Quantum Max Cut on a graph with 9 vertices and 12 edges

On 9 qubits, hᵢⱼ = (1 − SWAPᵢⱼ)/2 projects on a singlet. Bound the top eigenvalue λ of Σ hᵢⱼ over the 12 edges 1–2, 1–9, 2–3, 2–4, 3–4, 3–8, 4–5, 5–6, 6–7, 7–8, 7–9, 8–9.

Bounds are rounded outwards (lower ones down, upper ones up). Percentages come from the printed bounds, and the share of λ that the matching achieves is rounded down.

Any state's score bounds λ from below. A maximum cut, {1,4,6,8} | {2,3,5,7,9}, misses 2–3, 7–9, and scores 10/2 as a product state. Singlets on the matching 1–9, 3–8, 4–5, 6–7 leave 1/4 on the other edges, and score 4 + 8/4 = 6.

From above, a star of d edges has Σh ≤ (d+1)/2, so the positive parts of 2⟨h⟩ − 1 form a fractional matching. Its dual, yᵢ + yⱼ ≥ 1 with y = 1/2 on every vertex, gives λ ≤ (12 + 4.5)/2 = 8.25.

Squares of Hermitian operators are nonnegative, and expand by h² = h and {hᵢⱼ, hᵢₖ} = (hᵢⱼ + hᵢₖ − hⱼₖ)/2. Images are under (2 9)(3 8)(4 7)(5 6).
  (3 − 2(h₁₂ + h₁₉))² = 9 − 6(h₁₂ + h₁₉) − 2h₂₉, weight 14
  (4 − 2h₂₃ − h₃₄ − 3h₃₈)² = 16 − 8h₂₃ − 4.5h₃₄ − 10.5h₃₈ − h₂₄ − 3h₂₈ − 1.5h₄₈, weight 4, 2 images
  (4 − 2h₂₄ − h₃₄ − 3h₄₅)² = 16 − 8h₂₄ − 4.5h₃₄ − 10.5h₄₅ − h₂₃ − 3h₂₅ − 1.5h₃₅, weight 4, 2 images
  (3 − 2(h₄₅ + h₅₆))² = 9 − 6(h₄₅ + h₅₆) − 2h₄₆, weight 7, 2 images
  (3 − 2(h₂₃ + h₂₄ + h₃₄))² = 9 − 6(h₂₃ + h₂₄ + h₃₄), weight 8, 2 images
The weighted sum is ≥ 0, with constant 14×9 + 2×4×16 + 2×4×16 + 2×7×9 + 2×8×9 = 652. Dropping non-edges, each coefficient of −h should reach 84:
  1–2, 1–9: 14×6 = 84
  2–3, 8–9: 4×8 + 4×1 + 8×6 = 84
  2–4, 7–9: 4×1 + 4×8 + 8×6 = 84
  3–4, 7–8: 2×4×4.5 + 8×6 = 84
  3–8: 2×4×10.5 = 84
  4–5, 6–7: 4×10.5 + 7×6 = 84
  5–6: 2×7×6 = 84
So λ ≤ 652/84 < 7.7620.

Diagonalization certifies 6.94457 ≤ λ ≤ 6.94458. Measured from the lower end, the stars are 19% off and these squares 12%. At level k of a hierarchy, a semidefinite program finds the best sum of squares of degree-k polynomials in Paulis or swaps:
  Pauli level 1 (20 moments): λ ≤ 9.4884, 37% off
  swap level 1 (218 moments): λ ≤ 7.2683, 4.7% off
  Pauli level 2 (218 moments, 0.1 s): λ ≤ 7.0926, 2.1% off
  swap level 1 plus products of two edges (573 moments, 0.5 s): λ ≤ 6.94465, 0.0012% off

Uncertified ⟨h⟩ at swap level 1 (in brackets, the top eigenstate), for one edge of each symmetry class: 0.71 (0.73) on 1–2, 0.42 (0.31) on 2–3, 0.54 (0.37) on 2–4, 0.48 (0.59) on 3–4, 0.81 (0.79) on 3–8, 0.75 (0.78) on 4–5, 0.65 (0.58) on 5–6. The relaxation puts 12.218 on the 36 pairs within {1…9}, where a total spin ≥ 1/2 allows (9 − 1)(9 + 3)/8 = 12. That constraint alone gives 7.2077, closing 19% of the gap.

Total spin 9/2 scores 0. For each lower total spin S, the top eigenvalue, and its bound from swap level 1 with ⟨hS²⟩ = S(S+1)⟨h⟩ imposed:
  S = 7/2, irrep [8,1], dimension 9 − 1 = 8: x/2 ≈ 2.414, where x⁴ − 13x³ + 59x² − 107x + 61 = 0; bound 2.559
  S = 5/2, irrep [7,2], dimension 36 − 9 = 27: 4.476; bound 4.800
  S = 3/2, irrep [6,3], dimension 84 − 36 = 48: 6.082; bound 6.326
  S = 1/2, irrep [5,4], dimension 126 − 84 = 42: 6.945; bound 7.201
Only S = 1/2 has a bound reaching λ.

By the printed squares alone, the matching achieves 6/7.7620 ≥ 77.2% of λ. With an integral matching the star formula would read (12 + 4)/2 = 8, and the squares prove that too.